Order of two Bloch levels at P in a body-centred cubic lattice with space group Im3̄m

A particle in the infinite continuum has H = −∇² + V, with

V = −0.1 C₁
C₁ = cos(x + y) + cos(x − y) + cyclic

Lengths are in units of a/2π and energies of (2πħ/a)²/2m, for a cube of side a. Reciprocal vectors G = (h, j, l) have integer entries with h + j + l even, and |G|² = h² + j² + l².

At Bloch vectors ±k, with k = (1/2, 1/2, 1/2), sector A is even under (x, y, z) → (y, x, z) and (x, −z, −y), and odd under (−x, y, z). Sector B is even under (−x, y, z) and (y, x, z), and odd under (x, y, −z). Bound their lowest levels, E_A and E_B, and Δ = E_B − E_A. “+ cyclic” adds the two images, under x → y → z → x, of all the terms before it in its sum.

Bounds and percentage ranges are rounded outwards (lower limits down, upper ones up). Percentages, and bounds on Δ for this V, come from the printed numbers.

Term by term, V ≥ v = −(0.1×6) = −0.6.

Sector A has symmetrized waves of kinetic energy 0.75, 2.75, 4.75, …, of which six are needed.

function | kinetic energy t | mean square
f₁ = sin(x/2) sin(y/2) sin(z/2) | 0.75 | 1/8
f₂ = sin(3x/2) sin(y/2) sin(z/2) + cyclic | 2.75 | 3/8
f₃ = sin(3x/2) sin(3y/2) sin(z/2) + cyclic | 4.75 | 3/8
f₄ = sin(5x/2) sin(y/2) sin(z/2) + cyclic | 6.75 | 3/8
f₅ = sin(3x/2) sin(3y/2) sin(3z/2) | 6.75 | 1/8
f₆ = sin(5x/2) sin(3y/2) sin(z/2) + sin(5x/2) sin(y/2) sin(3z/2) + cyclic | 8.75 | 3/4

C₁f₁ = (3/2) f₁ − f₂ + (1/2) f₃
Vf₁ = −0.15 f₁ + 0.1 f₂ − 0.05 f₃
C₁f₂ = −3 f₁ + (3/2) f₂ − f₃ − f₄ + (3/2) f₅ + (1/2) f₆
Vf₂ = 0.3 f₁ − 0.15 f₂ + 0.1 f₃ + 0.1 f₄ − 0.15 f₅ − 0.05 f₆

So f₁ has energy θ = 0.75 − 0.15 = 0.6, and squared couplings (after normalization) w₂ = 0.1²×3 = 0.03 and w₃ = 0.05²×3 = 0.0075. Orthogonal to f₁ and f₂, H ≥ t + v ≥ 4.75 − 0.6 = 4.15. So E = 0.5825 is a lower bound if the Schur complement of H − E on f₁ and f₂ is nonnegative. Each other function lowers that by at most the product of its couplings over t + v − E, which leaves 1/8 × [[a, b], [b, c]], with
a = 0.0175 − 0.0075/3.5675 ≥ 0.01539
c = 6.0525 − 0.03/3.5675 − 0.0525/5.5675 − 0.015/7.5675 ≥ 6.03267
|b| = |0.3 + 0.015/3.5675| ≤ 0.30421
As a > 0 and ac ≥ b², E_A ≥ 0.5825. From above, f₁ + u f₂ has energy (0.6 + 0.6 u + 7.8 u²)/(1 + 3 u²), and u = −0.05 gives E_A ≤ 0.5852.

Sector B starts at t = 0.75, 2.75, 2.75, …, of which eight are needed.

function | t | mean square
g₁ = cos(x/2) cos(y/2) sin(z/2) | 0.75 | 1/8
g₂ = cos(3x/2) cos(y/2) sin(z/2) + cos(x/2) cos(3y/2) sin(z/2) | 2.75 | 1/4
g₃ = cos(x/2) cos(y/2) sin(3z/2) | 2.75 | 1/8
g₄ = cos(3x/2) cos(3y/2) sin(z/2) | 4.75 | 1/8
g₅ = cos(3x/2) cos(y/2) sin(3z/2) + cos(x/2) cos(3y/2) sin(3z/2) | 4.75 | 1/4
g₆ = cos(3x/2) cos(3y/2) sin(3z/2) | 6.75 | 1/8
g₇ = cos(x/2) cos(y/2) sin(5z/2) | 6.75 | 1/8
g₈ = cos(3x/2) cos(y/2) sin(5z/2) + cos(x/2) cos(3y/2) sin(5z/2) | 8.75 | 1/4

C₁g₁ = −(1/2) g₁ + g₃ + (1/2) g₄ + (1/2) g₅
Vg₁ = 0.05 g₁ − 0.1 g₃ − 0.05 g₄ − 0.05 g₅
C₁g₃ = g₁ + (1/2) g₂ + (1/2) g₃ + (1/2) g₅ + (1/2) g₆ + g₇ + (1/2) g₈
Vg₃ = −0.1 g₁ − 0.05 g₂ − 0.05 g₃ − 0.05 g₅ − 0.05 g₆ − 0.1 g₇ − 0.05 g₈

Here θ = 0.75 + 0.05 = 0.8, and w₃ = 0.1² = 0.01, w₄ = 0.05² = 0.0025 and w₅ = 0.05²×2 = 0.005. Keeping g₁ and g₃, with E = 0.7923 below 2.75 − 0.6:
a = 0.0077 − 0.0075/3.3577 ≥ 0.00546
c = 1.9077 − 0.005/1.3577 − 0.005/3.3577 − 0.0125/5.3577 − 0.005/7.3577 ≥ 1.89951
|b| = |−0.1 − 0.005/3.3577| ≤ 0.10149
As a > 0 and ac ≥ b², E_B ≥ 0.7923. From above, g₁ + u g₃ has energy (0.8 − 0.2 u + 2.7 u²)/(1 + u²), and u = 0.052 gives E_B ≤ 0.7948.

So far 0.2071 ≤ Δ ≤ 0.2123, which already puts A lower. Now let P project on a sector's n functions of least kinetic energy, listed above or not. Ritz's upper bound ignores the rest. Schur's lower bound keeps the couplings to them, but lowers V to −0.6 among them. Aronszajn's lowers W = V + 0.6 ≥ 0 to WP(PWP)⁻¹PW, and also bounds the second level, which Temple's inequality needs.

sector | n | Ritz (upper) | Schur | Aronszajn | Temple | (upper − best lower)/splitting | time
A | 1 | 0.600 | 0.578 | 0.579 | 0.577 | 10% | 4 ms
A | 3 | 0.582897 | 0.582855 | 0.582856 | 0.582775 | 0.020% | 4 ms
A | 7 | 0.58285896 | 0.58285880 | 0.58285880 | 0.58285808 | 7.6×10⁻⁵% | 4 ms
B | 1 | 0.8000 | 0.7904 | 0.7905 | 0.7870 | 4.5% | 4 ms
B | 3 | 0.7948 | 0.7923 | 0.7923 | 0.7903 | 1.2% | 4 ms
B | 8 | 0.7926555 | 0.7926512 | 0.7926513 | 0.7926380 | 0.0020% | 4 ms

Hence 0.20979234 ≤ Δ ≤ 0.20979670, and A is lower. Among all the levels at this k (uncertified), E_A is band 1 and E_B is shared by bands 2 to 4.

First-order perturbation theory gives Δ = 0.2. Second order gives 0.6 − 0.03/2 − 0.0075/4 ≈ 0.583125 for A, which is provably too high, by about 0.13% of |Δ|. For B it gives 0.8 − 0.01/2 − 0.0075/4 ≈ 0.793125, which is provably too high, by 0.22% to 0.23% of |Δ|.

With λV in place of V, the two unrounded second-order sums predict Δ ≈ 0.2 λ + 0.01 λ².

λ | predicted | certified Δ
−1 | −0.190 | [−0.191, −0.190]
0.25 | 0.0506 | [0.0506, 0.0507]
0.5 | 0.103 | [0.102, 0.103]
1 | 0.210 | [0.209, 0.210]
2 | 0.440 | [0.437, 0.438]
4 | 0.960 | [0.924, 0.925]